Bosons with pair hopping on the triangular lattice at filling 1

Each site of the infinite triangular lattice holds any number of bosons, n = b†b. A site has 6 neighbours.
H = −Σ_⟨ij⟩ K_ij + Σ u_i, with K_ij = b_i†b_j + 3b_i†²b_j² + h.c. and u = 30n(n − 1).
Bound e, the lowest energy per site at mean density ⟨n⟩ = 1.

Bounds and percentage ranges are rounded outwards (lower ends down, upper ends up). Gaps and other percentages come from the printed numbers.

Anderson's bound writes H as a sum of overlapping cluster Hamiltonians h, each at least its lowest level. A chemical potential handles the density: replacing u by v = u − 1.1n shifts e by −1.1. Each h conserves N = Σ n, so small N can be diagonalized (levels at or near the minimum are rounded down, to certified floors). For the tail of large N, h is bounded by a sum of one-site floors, since K_ij ≤ κ_i + κ_j with κ = −2n + 3n².
A bond has h = −K₁₂ + (1/6)(v₁ + v₂). On |1, 1⟩, |2, 0⟩ (symmetrized) it is [−11/30, −2; −2, 109/30]. For N = 0…2 the lowest levels are 0, −1.183, −1.1951. For whole n the floor is 2n² − (191/60)n ≥ 3n − 131/30 on each end, so h ≥ 3N − 131/15, which is at least 0.2666 from N = 3 on. So e ≥ 1.1 + 3 × (−1.1951) ≥ −2.486.

For the star of bonds around a site, let h be 0.65u − 13.24n at the centre, plus the mean of 0.35u − 1.43n − 3K over its 6 neighbours. For N = 0…9 the lowest levels are 0, −13.354, −13.874, −14.337, −14.728, −15.025, −15.1961, −15.1955, −14.035, −13.042, and none is below −11.919 from there to N = 25. For whole n the floor is 10.5n² − 26.74n ≥ n − 17.24 on the centre and 0.25n² − (593/600)n ≥ n − 593/150 on each of 6 tips, so h ≥ N − 40.96, which is at least −14.96 from N = 26 on. The stars add up to H with u replaced by u − 14.67n, so e ≥ 14.67 − 15.1961 ≥ −0.527.

Trial states bound e from above. The best Gutzwiller product of one-site states that was found has n = 1. On-site energy 0 and hopping 0 give e ≤ 0.000. Products of clusters of 2 sites, holding 1/6 of the bonds, give −0.036. Those of 3 sites, holding 1/3 of the bonds, give −0.080. Those of 4 sites, holding 5/12 of the bonds, give −0.103. A pair gas starts from n = 1 everywhere, with energy 0. Exciting a bond to (|2, 0⟩ + |0, 2⟩)/√2 costs Δ = 60, with matrix element τ = 2. Let ψ be the square root of a distribution that excites disjoint bonds with weight y² each, y = 0.033. As ψ ≥ 0 and no off-diagonal element of H is positive, other hops can be dropped, and a bond that is excited with probability w adds at most w(Δ − 2τ/y). The monomer–dimer recursion gives w ≥ 0.001076. With 3 bonds per site that adds at most −0.197, so e ≤ −0.197.

In the table, a cluster's bonds first have equal weights within a class, each with its share of its ends. Then each u, n and bond gets its own weight. The chemical potential is optimized for every entry. Sectors up to the listed N are certified one by one, on symmetric states, which hold the lowest level by Perron–Frobenius. A double star is a bond and every bond that touches it. A star's rim is the bonds among its tips. An asterisk means that the tail's floor is reached, so a higher N could do better. Gaps from the reweighted bounds to −0.197 are relative to T = 0.391, the size of the retained hopping energy in the pair gas.
clusters | sites | N ≤ | states in the largest sector | e ≥ (equal) | e ≥ (reweighted) | gap | seconds
bonds | 2 | 24 | 13 | −2.486 | −2.486 | 585% | 0.08
triangles | 3 | 6 | 7 | −1.545 | −1.545 | 345% | 0.03
two triangles on one bond | 4 | 9 | 70 | −1.134 | −1.088 | 228% | 0.3
stars | 7 | 26 | 4542 | −0.630 | −0.526* | 84% | 4
stars with their rims | 7 | 26 | 77671 | −0.673 | −0.525 | 84% | 110
double stars | 10 | 17 | 74047 | −0.681* | −0.515* | 81% | 62

For the double stars, leaving the weights of n, of u or of the bonds unoptimized gives −0.603, −0.542 or −0.534. With all weights free, also making equivalent sites agree on every P(n) up to n = 4 gives −0.514. Thus −0.514 ≤ e ≤ −0.197, and the Gutzwiller bound is too high by 50% to 132% of T.

With the hopping scaled by s, using reweighted stars:
s | e ≥ | Gutzwiller e ≤ | its largest |⟨b⟩|
1/4 | −0.015 | 0.000 | 0
1/2 | −0.067 (limited by the tail) | 0.000 | 0
3/4 | −0.188 (limited by the tail) | 0.000 | 0
5/4 | −2.330 | −1.344 | 0.93
As e is concave in s, the true hopping energy at s = 1 is at least (−2.33 + 0.197)/0.25 = −8.532 and at most (−0.197 + 0.067)/0.5 = −0.26.